At which order in the interaction does each density-matrix bound fail? Cyclopropenethione (C₃H₂S), (10e, 10o)

The model geometry is planar C2v, with these bond lengths in Å: C1–S 1.62; C1–C2, C1–C3 1.43; C2–C3 1.33; C2–H1, C3–H2 1.09. Angle: H1–C2–C1 151°. H is the Coulomb Hamiltonian of 10 electrons in the 10 active orbitals of a ¹A₁ CASSCF/def2-SVP solution, with 13 inner orbitals (8 a₁, 1 b₁, 4 b₂) kept full. The orbitals listed are the canonical Hartree–Fock orbitals of this H. This finite model is defined by its integrals in double precision, and its lower bounds say nothing about the continuum.

Orbitals (C2v labels; main atomic weights):
1 (a₁): σ(C–C); C2/C3 2p 43%, C2/C3 2s 25%, C1 2p 20%
2 (a₁): σ(C2–C3); C2/C3 2p 82%
3 (b₂): mixed; C1 2p 50%, C2/C3 2p 35%
4 (b₁): π(C–S, C–C); C2/C3 2p 61%, C1 2p 32%
5 (b₁): mixed π; S 3p 69%, C2/C3 2p 22%
6 (b₁): π*(C–S, C–C); C1 2p 59%, S 3p 25%
7 (a₂): π*(C2–C3); C2/C3 2p 99%
8 (b₂): σ*(C–C); C2/C3 2p 55%, C1 2p 39%
9 (a₁): σ*(C1–C2, C1–C3); C1 2s 35%, C2/C3 2p 23%, C2/C3 2s 20%
10 (b₂): σ*(C2–C3); C2/C3 2s 58%, C2/C3 2p 32%

The determinant Φ with occupations |2222200000⟩ lies at −511.9797 hartree. E is H's lowest singlet eigenvalue, in millihartree (mEh) from there, and −E will be called the correlation energy. Now let F be Φ's Fock operator and H(λ) = F + λ(H − F), with integrals again in double precision. E(λ) is its lowest singlet eigenvalue minus ⟨Φ|H(λ)|Φ⟩. How do the lower bounds on E(λ)/λ² depend on λ?

Energy bounds are rounded outwards (lower ones down, upper ones up). The gaps and percentages that follow come from the printed numbers.

⟨H⟩ is linear in the one- and two-electron density matrices (the moments), so its minimum under conditions that every state obeys is a lower bound, here certified in interval arithmetic. The minimizing moments are called the optimum. With annihilators a, occupations n = a†a and their total N, ⟨B†B⟩ ≥ 0 for any linear combination B of monomials aa (D), a†a† (Q) or a†a (G). For aaa (T1) or a†aa (T2), the three-electron terms cancel in ⟨B†B + BB†⟩ ≥ 0. The moments are spin-invariant, and obey the sum rules ⟨X(N − 10)⟩ = ⟨XS_z⟩ = 0 for X = 1 or a†a.

The orbital energies are −1164, −611, −549, −543, −332, 176, 231, 547, 696, 847 mEh. As λ → 0, E/λ² tends to the MP2 energy. In it, moving electrons i,j → a,b gives −c(x² + y² − xy)/Δ, with the repulsion integrals x = (i,a|j,b) and y = (i,b|j,a), the rise Δ in orbital energies, and c = 1, 2 or 4 orderings of the indices. The largest terms are:
3,4 → 6,8: (3,6|4,8) = −7 and (3,8|4,6) = −60, so −4×(7² + 60² − 7×60)/1815 = −7.1
2,4 → 7,8: (2,7|4,8) = −6 and (2,8|4,7) = −58, so −4×(6² + 58² − 6×58)/1932 = −6.3
5,5 → 6,6: (5,6|5,6) = 78, so −78²/1016 = −6.0
4,4 → 7,7: (4,7|4,7) = 96, so −96²/1548 = −6.0
2,3 → 8,9: (2,8|3,9) = 52 and (2,9|3,8) = 61, so −4×(52² + 61² − 52×61)/2403 = −5.4
1,3 → 8,9: (1,8|3,9) = −24 and (1,9|3,8) = −71, so −4×(24² + 71² − 24×71)/2956 = −5.3
1,4 → 7,10: (1,7|4,10) = 20 and (1,10|4,7) = 68, so −4×(20² + 68² − 20×68)/2785 = −5.3
From unrounded integrals, all terms add up to −104.14 (uncertified).

Bounds on E/λ², from above by the numerically exact full-CI state Ψ, with each gap as a share of that correlation energy. Pauli caps each spin orbital at one electron, and – was not solved. At λ = 2, the lowest state is no longer one that resembles Φ.
λ | weight of Φ | upper | D+Pauli | DQ | DG | DQG | DQG+T1 | DQG+T1+T2
1/32 | 0.99995 | −104.65 | −91639 (87467%) | −679 (549%) | −124.47 (19%) | −119.97 (15%) | −109.64 (4.8%) | –
1/16 | 0.99979 | −105.18 | −47271 (44843%) | −678 (545%) | −125.13 (19%) | −120.61 (15%) | −110.19 (4.8%) | –
1/8 | 0.9991 | −106.2817 | −24979 (23403%) | −677 (537%) | −126.6 (19%) | −121.95 (15%) | −111.33 (4.7%) | −106.2853 (0.0034%)
1/4 | 0.9964 | −108.5911 | −13645 (12465%) | −676 (523%) | −129.6 (19%) | −124.83 (15%) | −113.81 (4.8%) | −108.6093 (0.017%)
1/2 | 0.9841 | −113.8293 | −7719 (6681%) | −687 (504%) | −136.9 (20%) | −131.58 (16%) | −119.72 (5.2%) | −113.9353 (0.093%)
1 | 0.912 | −128.454 | −4453 (3367%) | −1706 (1228%) | −159.1 (24%) | −151.8 (18%) | −138.06 (7.5%) | −129.266 (0.63%)
2 | 0.000 | −244.64 | −2625 (973%) | −2277 (831%) | −303.9 (24%) | −282.6 (16%) | −264.47 (8.1%) | −250.99 (2.6%)
−1/2 | 0.9889 | −96.7794 | −11953 (12251%) | −744 (669%) | −115.81 (20%) | −111.59 (15%) | −102.16 (5.6%) | −96.8550 (0.078%)
−1 | 0.961 | −90.780 | −7187 (7817%) | −3006 (3211%) | −112.1 (23%) | −107.77 (19%) | −97.70 (7.6%) | −91.228 (0.49%)
seconds at λ = 1 | – | – | 0.4 | 0.4 | 0.6 | 0.4 | 1.2 | 11

If a gap in E goes as λᵖ, then doubling λ multiplies the gap in E/λ² by 2ᵖ⁻².
conditions | λ | p
D+Pauli | 1/32 to 1/16 | 2 + log₂(47165.82/91534.35) = 1.0
DQ | 1/32 to 1/16 | 2 + log₂(572.82/574.35) = 2.0
DG | 1/32 to 1/16 | 2 + log₂(19.95/19.82) = 2.0
DQG | 1/32 to 1/16 | 2 + log₂(15.43/15.32) = 2.0
DQG+T1 | 1/32 to 1/16 | 2 + log₂(5.01/4.99) = 2.0
DQG+T1+T2 | 1/8 to 1/4 | 2 + log₂(0.0182/0.0036) = 4.3
To judge by these couplings: D+Pauli fails already at first order; DQ, DG, DQG and DQG+T1 get the second-order (MP2) term wrong; DQG+T1+T2 has an error that falls much faster than λ².

An eigenvalue is the least value of a condition's mean square over B with coefficients of norm 1. These are uncertified, like the moments below (– if above −10⁻⁵).
λ | 1/8 | 1/4 | 1/2 | 1 | 2 | −1/2 | −1
G at the DQ optimum | −0.028 | −0.10 | −0.33 | −4.0 | −4.0 | −0.38 | −4.0
T1 at the DQG optimum | −0.00018 | −0.00075 | −0.0032 | −0.015 | −0.092 | −0.0020 | −0.0070
T2 at the DQG optimum | −0.00037 | −0.0015 | −0.0063 | −0.027 | −0.18 | −0.0040 | −0.012

At λ = 1/4, the DQ optimum violates G, for example on orbital 6 [π*(C–S, C–C)]. For B = a†₆↑a₆↓, B†B = (1−n₆↑)n₆↓ = n₆↓ − n₆↑n₆↓ has the rounded mean 0.000 in Ψ, but −0.005 in that optimum.

At λ = 1/4, the DQG optimum violates T1, for example on orbitals 4 [π(C–S, C–C)], 5 [mixed π] and 6 [π*(C–S, C–C)]. Take B₁ = a₅↓a₅↑a₄↑ and B₂ = a₆↓a₆↑a₄↑ (braces are anticommutators).
rounded mean of | Ψ | DQG
{B₁†, B₁} = n₄↑n₅↑n₅↓ + (1−n₄↑)(1−n₅↑)(1−n₅↓) = 1 − n₄↑ − n₅↑ − n₅↓ + n₄↑n₅↑ + n₄↑n₅↓ + n₅↑n₅↓ | 0.99796 | 0.99912
{B₂†, B₂} = n₄↑n₆↑n₆↓ + (1−n₄↑)(1−n₆↑)(1−n₆↓) | 0.00119 | 0.00043
{B₁†, B₂} = [n₄↑ + (1−n₄↑)]a†₅↑a†₅↓a₆↓a₆↑ = a†₅↑a†₅↓a₆↓a₆↑ | −0.02108 | −0.02704
In the last column the cross term's size exceeds the Cauchy–Schwarz limit √(0.99912×0.00043) = 0.02073. For B = B₁ + 27B₂, ⟨B†B + BB†⟩ = 0.99912 + 729×0.00043 − 54×0.02704 = −0.14757, against 0.72715 in Ψ.

At λ = 1/4, the DQG optimum violates T2, for example on orbitals 4 [π(C–S, C–C)], 5 [mixed π] and 6 [π*(C–S, C–C)]. Take B₁ = a†₆↓a₅↓a₄↑ and B₂ = a†₅↑a₆↑a₄↑.
rounded mean of | Ψ | DQG
{B₁†, B₁} = n₄↑n₅↓(1−n₆↓) + (1−n₄↑)(1−n₅↓)n₆↓ = n₆↓ + n₄↑n₅↓ − n₄↑n₆↓ − n₅↓n₆↓ | 0.9980 | 0.9992
{B₂†, B₂} = n₄↑(1−n₅↑)n₆↑ + (1−n₄↑)n₅↑(1−n₆↑) | 0.0012 | 0.0004
{B₁†, B₂} = [n₄↑ + (1−n₄↑)]a†₅↑a†₅↓a₆↓a₆↑ = a†₅↑a†₅↓a₆↓a₆↑ | −0.0211 | −0.0270
In the last column the cross term's size exceeds the Cauchy–Schwarz limit √(0.9992×0.0004) = 0.0200. For B = B₁ + 26B₂, ⟨B†B + BB†⟩ = 0.9992 + 676×0.0004 − 52×0.0270 = −0.1344, against 0.7120 in Ψ.

At λ = 2, the DQ optimum violates G, for example on orbitals 4 [π(C–S, C–C)], 6 [π*(C–S, C–C)] and 10 [σ*(C2–C3)]. Take B₁ = a†₄↑a₁₀↓ and B₂ = a†₆↑a₁₀↓.
rounded mean of | Ψ | DQ
B₁†B₁ = (1−n₄↑)n₁₀↓ = n₁₀↓ − n₄↑n₁₀↓ | 0.045 | −0.138
B₂†B₂ = (1−n₆↑)n₁₀↓ = n₁₀↓ − n₆↑n₁₀↓ | 0.052 | −0.183
B₁†B₂ = −n₁₀↓a†₆↑a₄↑ | −0.006 | −0.648
The last column's −0.183 for B₂ is already impossible, and the cross term makes it worse. For B = B₁ + B₂, ⟨B†B⟩ = −0.138 − 0.183 − 2×0.648 = −1.617, against 0.085 in Ψ.

At λ = −1, the DG optimum violates Q, for example on orbitals 4 [π(C–S, C–C)], 5 [mixed π] and 6 [π*(C–S, C–C)]. Take B₁ = a†₆↑a†₆↓, B₂ = a†₅↑a†₅↓ and B₃ = a†₄↑a†₄↓.
rounded mean of | Ψ | DG
B₁†B₁ = (1−n₆↑)(1−n₆↓) = 1 − n₆↑ − n₆↓ + n₆↑n₆↓ | 0.9879 | 0.9842
B₂†B₂ = (1−n₅↑)(1−n₅↓) = 1 − n₅↑ − n₅↓ + n₅↑n₅↓ | 0.0044 | 0.0108
B₃†B₃ = (1−n₄↑)(1−n₄↓) = 1 − n₄↑ − n₄↓ + n₄↑n₄↓ | 0.0050 | 0.0046
B₁†B₂ = a₆↓a₆↑a†₅↑a†₅↓ = a†₅↑a†₅↓a₆↓a₆↑ | 0.0587 | 0.0807
B₁†B₃ = a₆↓a₆↑a†₄↑a†₄↓ = a†₄↑a†₄↓a₆↓a₆↑ | 0.0456 | 0.0662
B₂†B₃ = a₅↓a₅↑a†₄↑a†₄↓ = a†₄↑a†₄↓a₅↓a₅↑ | 0.0042 | −0.0001
For B = B₁ − 4B₂ − 6B₃, the last column gives ⟨B†B⟩ = 0.9842 + 16×0.0108 + 36×0.0046 − 8×0.0807 − 12×0.0662 − 48×0.0001 = −0.1222, against 0.4231 in Ψ.

The DQ gap is 51 times the DG gap with repulsion (λ = 1), and 137 times it with attraction (λ = −1).